Jaynes–Cummings–Hubbard model on the square brush at filling 1

Each site of the infinite square brush (a square lattice of A sites, each with one B site hanging from it) holds any number of photons a, and one two-level atom with lowering operator σ, so that n = a†a + σ†σ counts excitations. An A site (1/2 of all) has 4 square bonds and 1 pendant bond, and a B site has 1 pendant bond.
H = −Σ_square K_ij − 3 Σ_pendant K_ij + Σ u_i, with K_ij = a_i†a_j + h.c. and u = −60σ†σ − 60(a†σ + σ†a).
Bound e, the lowest energy per site at mean density ⟨n⟩ = 1.

Bounds and percentage ranges are rounded outwards (lower ends down, upper ends up), and the tail's coefficients down. Gaps and other percentages come from the printed numbers.

Anderson's bound writes H as a sum of overlapping cluster Hamiltonians h, each at least its lowest level. A chemical potential handles the density: replacing u by v = u + 40n shifts e by 40. Each h conserves N = Σ n, so small N can be diagonalized (levels at or near the minimum are rounded down, to certified floors). For the tail of large N, h is bounded by a sum of one-site floors, since ±K_ij ≤ n_i + n_j, and a tangent to the lower polariton, −30 − √(900 + 3600n), gives u ≥ −3125/38 − (360/19)n.
A square bond has h = −K₁₂ + (1/7)(v₁ + v₂). On |σ, σ⟩, |a, σ⟩, |a, a⟩, |aσ, 0⟩, |a², 0⟩ (symmetrized) it is [−40/7, −(60/7)√2, 0, 0, 0; −(60/7)√2, 20/7, −(60/7)√2, −1, 0; 0, −(60/7)√2, 80/7, 0, −2; 0, −1, 0, 20/7, −(60/7)√2; 0, 0, −2, −(60/7)√2, 80/7]. For N = 0…3 the lowest levels are 0, −8.442, −16.3753, −15.191. For whole n the floor is (267/133)n − 11.749 ≥ 2n − 11.749 on each end, so h ≥ 2N − 23.498, which is at least −15.498 from N = 4 on.
A pendant bond, from A to B, has h = −3K₁₂ + (3/7)v₁ + v₂. For N = 0…6 the lowest levels are 0, −57.123, −81.6707, −75.624, −67.766, −58.836, −49.156. For whole n the floor is (801/133)n − 35.245 ≥ 5.8n − 35.245 on A and (343/19)n − 3125/38 ≥ 5.8n − 3125/38 on B, so h ≥ 5.8N − 117.49, which is at least −76.89 from N = 7 on.
So e ≥ −40 − 16.3753 + 1/2 × (−81.6707) ≥ −97.211.

Trial states bound e from above. The best Gutzwiller product of one-site states that was found has n = 1 on A, and n = 1 on B. On-site energy −97.082 and hopping 0 give e ≤ −97.082. Products of clusters of 2 sites, holding all the pendant bonds, give −97.124. Those of 4 sites, holding 1/4 of the square bonds and all the pendant bonds, give −97.126. A pair gas starts from n = 1 everywhere, each site in its lowest state, with energy −97.082. Exciting a bond to the normalized first-order correction to its two sites costs Δ = 74.33, with matrix element τ = 0.8378 and 2.513 on square and pendant bonds. Let ψ be the square root of a distribution that excites disjoint bonds with weight y² each, y = 0.011 and 0.034. As ψ ≥ 0 and no off-diagonal element of H is positive, other hops can be dropped, and a bond that is excited with probability w adds at most w(Δ − 2τ/y). The monomer–dimer recursion gives w ≥ 0.0001206 and 0.001154. With 1 and 1/2 bonds per site that adds at most −0.051, so e ≤ −97.133.

In the table, a cluster's bonds first have equal weights within a class, each with its share of its ends. Then each u, n and bond gets its own weight. The chemical potential is optimized for every entry. Sectors up to the listed N (lower for a row's smaller clusters) are certified one by one, on symmetric states, which hold the lowest level by Perron–Frobenius. An asterisk means that the tail's floor is reached, so a higher N could do better. Gaps from the reweighted bounds to −97.133 are relative to T = 0.104, the size of the retained hopping energy in the pair gas.
clusters | sites | N ≤ | states in the largest sector | e ≥ (equal) | e ≥ (reweighted) | gap | seconds
bonds | 2, 2 | 18 | 72 | −97.210 | −97.201 | 65% | 0.2
pairs of adjacent bonds of one class + pendant bonds | 3, 2 | 11 | 254 | −97.189 | −97.178* | 43% | 0.4
4-rings + pendant bonds | 4, 2 | 14 | 1033 | −97.177 | −97.175 | 40% | 0.5

Once averaged over the lattice's symmetries, a state has the same ⟨n⟩, ⟨u⟩ and ⟨K⟩ throughout each class, and reweighting exploits that. The optimum of the equally weighted 4-rings + pendant bonds has these uncertified averages:
part | averages | its best share of the class's u or K
α: 4 A sites of degree 2 | ⟨n⟩ = 1.00, ⟨u⟩ = −96.962 | 0.64
4 square bonds α–α | ⟨K⟩ = 0.07 | 1.00
β: 1 A site of degree 1 | ⟨n⟩ = 1.00, ⟨u⟩ = −96.941 | 0.36
γ: 1 B site of degree 1 | ⟨n⟩ = 1.00, ⟨u⟩ = −97.040 | 1.00
1 pendant bond β–γ | ⟨K⟩ = 0.08 | 1.00
After reweighting, ⟨u⟩ = −96.988 on A sites, ⟨K⟩ = 0.06 on square bonds, ⟨u⟩ = −96.990 on B sites and ⟨K⟩ = 0.08 on pendant bonds. Leaving the weights of n or of u unoptimized gives −97.175 or −97.176. With all weights free, also making equivalent sites agree on every P(n) up to n = 4 adds nothing visible. Thus −97.175 ≤ e ≤ −97.133, and the Gutzwiller bound is too high by 49% to 90% of T.

With the hopping scaled by s, using reweighted 4-rings + pendant bonds (the Gutzwiller bound stays at −97.082):
s | e ≥
1/4 | −97.088
1/2 | −97.106
3/4 | −97.134
5/4 | −97.227
3/2 | −97.291
2 | −97.456
As e is concave in s, the true hopping energy at s = 1 is at least (−97.291 + 97.133)/0.5 = −0.316 and at most (−97.133 + 97.088)/0.75 = −0.06.